The one-dimensional soft-Coulomb model of H₄

Four electrons on a continuous line repel by w(r) = 1/√(r² + 0.25), in atomic units. Fixed nuclei of charges 1, 1, 1 and 1 at x = −4.75, −0.75, 3.25 and 4.75 attract each with v(x) = −1/√((x + 4.75)² + 0.25) − 1/√((x + 0.75)² + 0.25) − 1/√((x − 3.25)² + 0.25) − 1/√((x − 4.75)² + 0.25). E is the lowest triplet. Nuclear repulsion is not included.

Bounds, including those on v and orbital energies, are rounded outwards (lower ones down, upper ones up). Gaps come from the printed numbers.

Cutting the line at ±11 with Neumann conditions can only lower E, and v ≥ −0.437 outside. With one, two, three or four electrons out there, their repulsion dropped and the rest bounded as below, the energy is at least −5.377 − 0.437 = −5.814, −4.093 − 2 × 0.437 = −4.967, −2.434 − 3 × 0.437 = −3.745 or −4 × 0.437 = −1.748. So a lower bound for |x| < 11 holds on the whole line, up to −5.814.

At the nuclei, v(−4.75) = −2 − 1/√16.25 − 1/√64.25 − 1/√90.5 = −2.478, v(−0.75) = −1/√16.25 − 2 − 1/√16.25 − 1/√30.5 = −2.677, v(3.25) = −1/√64.25 − 1/√16.25 − 2 − 1/√2.5 = −3.005 and v(4.75) = −1/√90.5 − 1/√30.5 − 1/√2.5 − 2 = −2.919. Inside the cuts, orbitals 1 to 6 have energies of at least −2.434, −1.884, −1.679, −1.661, −1.100, −0.877. Dropping w gives E ≥ −2 × 2.434 − 1.884 − 1.679 = −8.431.

A preliminary trial state gives E ≤ −6.4. Bazley's inequality w ≥ P[P(w + c)⁻¹P]⁻¹P − c holds for any projection P and shift c > 0. If P keeps the orbital products with energy under the cutoff −6.4 + 6c, all others stay at or above −6.4, and a finite matrix gives the bound. Projected singly, the pairs in the orbitals (1,1,2,3), even or odd under exchange, would trade means for harmonic means:
pair | number | ⟨w⟩ | 1/⟨1/(w + 0.02)⟩ − 0.02
(1,1) even | 1 | 1.152 | 0.912
(1,2) odd | 1.5 | 0.248 − 0.008 ≈ 0.240 | 0.218
(1,2) even | 0.5 | 0.248 + 0.008 ≈ 0.256 | 0.221
(1,3) odd | 1.5 | 0.605 − 0.174 ≈ 0.431 | 0.241
(1,3) even | 0.5 | 0.605 + 0.174 ≈ 0.779 | 0.278
(2,3) odd | 1 | 0.291 − 0.031 ≈ 0.260 | 0.224
First order is about −8.431 + 1.152 + 1.5 × 0.240 + 0.5 × 0.256 + 1.5 × 0.431 + 0.5 × 0.779 + 0.260 ≈ −5.495. The cutoff −6.28 keeps 128 triplets and gives −6.476. The best trial state's main configurations in the first eight orbitals have these uncertified weights.
orbitals | energy | in that matrix's lowest state | in the best trial state
(1,1,2,4) | −2 × 2.434 − 1.884 − 1.661 = −8.413 | 0.5877 | 0.5643
(1,1,2,3) | −2 × 2.434 − 1.884 − 1.679 = −8.431 | 0.3242 | 0.3107
(2,3,3,4) | −1.884 − 2 × 1.679 − 1.661 = −6.903 | 0.0181 | 0.0266
(1,1,3,4) | −2 × 2.434 − 1.679 − 1.661 = −8.208 | 0.0159 | 0.0153
(2,3,4,4) | −1.884 − 1.679 − 2 × 1.661 = −6.885 | 0.0099 | 0.0145
(1,2,4,5) | −2.434 − 1.884 − 1.661 − 1.100 = −7.079 | 0.0059 | 0.0107
(1,2,4,6) | −2.434 − 1.884 − 1.661 − 0.877 = −6.856 | 0.0042 | 0.0089
all others | – | 0.0341 | 0.0490

Rayleigh–Ritz with walls at ±11 gives upper bounds, and gaps are relative to w's effect, 2.01.
c | cutoff | Neumann states | lower | upper | gap | time
0.02 | −6.28 | 128 | −6.476 | −6.412 | 3.2% | 0.17 s
0.15 | −5.5 | 337 | −6.454 | −6.421 | 1.6% | 0.30 s
0.3 | −4.6 | 836 | −6.444 | −6.425 | 0.95% | 0.85 s
So −6.444 ≤ E ≤ −6.425. The trial state has ⟨Σw⟩ ≈ 1.83 and largest natural occupations 1.898, 1.000, 1.000, 0.097, with 1.00, 1.00, 0.99 and 1.01 electrons nearest to x = −4.75, −0.75, 3.25 and 4.75.

Moving the four nuclei gives:
spacings | nuclear repulsion | that plus E
3, 3, 0.5 | 2.6741 | [−4.817, −4.773]
3.5, 3.5, 1 | 1.9482 | [−4.986, −4.954]
4, 4, 1.5 | 1.5395 | [−4.905, −4.885]
4.5, 4.5, 2 | 1.2819 | [−4.806, −4.791]
5.5, 5.5, 3 | 0.9706 | [−4.7150, −4.7128]
So along this path the total has a local minimum between (3, 3, 0.5) and (4, 4, 1.5).